Electrons at fillings 1/9, 3/10 and 1/2 of a Landau level that is 75% n = 1 and 25% n = 0, with Yukawa repulsion

Spin-polarized electrons on the infinite plane are confined to a Landau level that is 75% n = 1 and 25% n = 0, with ν particles per flux quantum. Lengths are in magnetic lengths ℓ, and energies in e²/ℓ. The pair potential is v(r) = exp(−1.5r)/r, with transform v̂(k) = 2π/√(k² + 2.25). The level's form factor is F = 1 − (3/8)x, with x = k². We bound ε, the least interaction energy per particle less the uniform mean field, in this projected model.

Bounds are rounded outwards: lower ones and their terms down, and upper ones (the trial states' energies) up. Gaps and percentages come from the printed numbers.

The guiding centres Rⱼ have a structure factor s = ⟨|Σⱼ exp(ik·Rⱼ)|²⟩/N ≥ 0, averaged over angles and without the mean density's peak. Write x = k² and [f] = ∫s f exp(−x/2) dx. A particle has on average aₘ = 2ν − 2(−1)ᵐ + [Lₘ] ≥ 0 partners of relative angular momentum m, with Laguerre's Lₘ(x). The statistics make aₘ = 0 for even m. With U = (1 − (3/8)x)² v̂/(4π), ε = ε₀ + [U]/2, where ε₀ = −½∫U exp(−x/2) dx = −0.1455038, rounded down. Since s ≥ 0, any W ≤ U has [W] ≤ [U]. A certificate is a W whose moment the constraints bound from below. Interval arithmetic proves each inequality for all x > 0.

Those are the pair constraints. For three-fermion operators O, ⟨O†O + OO†⟩ ≥ 0 gives matrix conditions on the same unknowns. T2 is for a pair with odd m and a hole with angular momentum j about it, up to some m + j. Its diagonal is aₘ/4 + [ψ] ≥ 1, where ψ = 2(i!/(i + l)!) xˡ Lᵢ⁽ˡ⁾(x)² exp(−x/2), i = min(m, j) and l = |m − j|. T1 is for three particles, up to some total angular momentum, and starts with 3a₁ + a₃ ≥ 16 − 16/(3ν).

ν = 1/9.
W = 0.1556L₀ + 0.0709L₁ + 0.0686L₂ + 0.0147L₃ + 0.0043L₄ + 0.0013L₅ = 0.3154 − 0.2759x + 0.1515x²/2 − 0.0449x³/6 + 0.0108x⁴/24 − 0.0013x⁵/120 ≤ U

x | 0.5 | 1.1 | 2 | 4.9 | 7 | 12.9
U | 0.1990 | 0.0943 | 0.0152 | 0.1312 | 0.4341 | 1.892
W | 0.1955 | 0.0942 | 0.0136 | 0.1307 | 0.4274 | 1.889

So [W] = 0.2832 − 0.6308ν + 0.0709a₁ + 0.0147a₃ + 0.0013a₅, and ε ≥ −0.1455038 + 0.1065555 = −0.0389483.

ν = 3/10. Use T2 for m = 1 and j = 2, with ψ = x(2 − x)² exp(−x/2). The optimum with pair constraints alone violates it, with a₁/4 + [ψ] = 0.909.
W = 0.1162L₀ + 0.050075L₁ + 0.0498L₂ + 0.0039L₃ + 0.0111ψ = 0.219975 − 0.161375x + 0.0615x²/2 − 0.0039x³/6 + 0.0111ψ ≤ U

x | 0.5 | 1 | 2.1 | 4 | 5.6 | 7 | 11 | 15
U | 0.1990 | 0.1083 | 0.0108 | 0.0500 | 0.2159 | 0.4341 | 1.341 | 2.575
W | 0.1566 | 0.0954 | 0.0108 | 0.0489 | 0.2154 | 0.4328 | 1.341 | 2.540

So [W] = 0.23515 − 0.43995ν + 0.0473a₁ + 0.0039a₃ + 0.0111(a₁/4 + [ψ] − 1), and ε ≥ −0.14551 + 0.05158 = −0.09393.

ν = 1/2. Use T2 for m = 1 and j = 3, with ψ = (1/3)x²(3 − x)² exp(−x/2). The optimum with pair constraints alone violates it, with a₁/4 + [ψ] = 0.826.
W = 0.0327L₀ + 0.008725L₁ + 0.0276L₂ + 0.0016L₃ + 0.0157ψ = 0.070625 − 0.068725x + 0.0324x²/2 − 0.0016x³/6 + 0.0157ψ ≤ U

x | 0.5 | 1 | 2 | 3.2 | 5 | 7 | 10 | 15
U | 0.1990 | 0.1083 | 0.0152 | 0.0086 | 0.1422 | 0.4341 | 1.080 | 2.575
W | 0.0466 | 0.0305 | 0.0035 | 0.0083 | 0.1416 | 0.4158 | 0.9095 | 1.879

So [W] ≥ 0.05355 + 0.0157(a₁/4 + [ψ] − 1) + 0.0016(3a₁ + a₃ − 16/3), and ε ≥ −0.14551 + 0.02677 = −0.11874.

Upper bounds come from Hartree–Fock states. Uniform occupation gives νε₀, and each density wave adds its direct energy less its exchange. Laughlin's 1/p state has aₘ = 0 for m < p, so its energy is at most the largest that the constraints then allow. One crystal that converged poorly, and one with nearly the same aₘ as another, are left out.

State | ν = 1/9 | ν = 3/10 | ν = 1/2
uniform occupation | −0.016167 | −0.0436 | −0.0727
stripes | −0.034052 (period 5) | −0.0729 (period 4.2) | −0.0968 (period 4)
triangular Wigner crystal | −0.036935 | −0.0817 | −0.0985
Laughlin fluid | −0.036508 (1/9) | −0.0706 (1/3 with quasiholes) | –
triangular crystal of 2-particle bubbles | – | −0.0596 | −0.0953
triangular crystal of 3-particle bubbles | – | – | −0.0877
domains of Laughlin's 1/3 and 2/3 | – | – | −0.0845

Optimized lower bounds follow, first from the pair constraints up to a given m, and last with one group of them left out.

Constraints | ν = 1/9 | ν = 3/10 | ν = 1/2 | Time
s ≥ 0 alone | −0.145504 | −0.1456 | −0.1456 | –
m ≤ 1 | −0.140389 | −0.1456 | −0.1456 | 0.03 s
m ≤ 3 | −0.046034 | −0.0954 | −0.1238 | 0.05 s
m ≤ 5 | −0.038781 | −0.0949 | −0.1206 | 0.08 s
m ≤ 7 | −0.037434 | −0.0945 | −0.1198 | 0.08 s
m ≤ 11 | −0.037038 | −0.0944 | −0.1197 | 0.07 s
m ≤ 15 | −0.037016 | −0.0943 | −0.1197 | 0.1 s
m ≤ 19 | −0.037016 | −0.0943 | −0.1197 | 0.1 s
pairs and T1 to 15 | −0.037016 | −0.0943 | −0.1138 | 0.2 s
pairs and T2 to 4 | −0.037016 | −0.0936 | −0.1186 | 0.1 s
pairs and T2 to 10 | −0.037016 | −0.0901 | −0.1112 | 0.4 s
pairs and T1 to 15 and T2 to 16 | −0.037016 | −0.0896 | −0.1105 | 1.7 s
m ≤ 19 without the statistics' zeros | −0.037016 | −0.0945 | −0.1214 | –
m ≤ 19 without aₘ ≥ 0 | −0.099740 | −0.1095 | −0.1198 | –

With gaps relative to the best trial state's gain over uniform occupation:
At ν = 1/9, −0.037016 ≤ ε ≤ −0.036935 (0.39%); T1 and T2 add nothing visible to the pair constraints.
At ν = 3/10, −0.0896 ≤ ε ≤ −0.0817 (21%); T1 and T2 close 37% of the gap that pairs leave.
At ν = 1/2, −0.1105 ≤ ε ≤ −0.0985 (47%); T1 and T2 close 43% of the gap that pairs leave.

The first amplitudes at the relaxations' optima are uncertified, and 0 means under 0.0005.

m | 1 | 3 | 5 | 7
pseudopotential Vₘ | 0.0737 | 0.0166 | 0.00264 | 0.000647
ν = 1/9: aₘ with pair constraints | 0 | 0 | 0 | 0
with T1 and T2 | 0 | 0 | 0 | 0
in the best trial state | 0 | 0.0006 | 0.01 | 0.06
ν = 3/10: aₘ with pair constraints | 0 | 0 | 3.73 | 2.56
with T1 and T2 | 0 | 0.74 | 2.82 | 1.52
in the best trial state | 0.17 | 1.05 | 1.92 | 1.68
ν = 1/2: aₘ with pair constraints | 0.19 | 4.47 | 1.98 | 0
with T1 and T2 | 0.71 | 3.20 | 2.04 | 1.26
in the best trial state | 1.17 | 2.58 | 1.99 | 1.50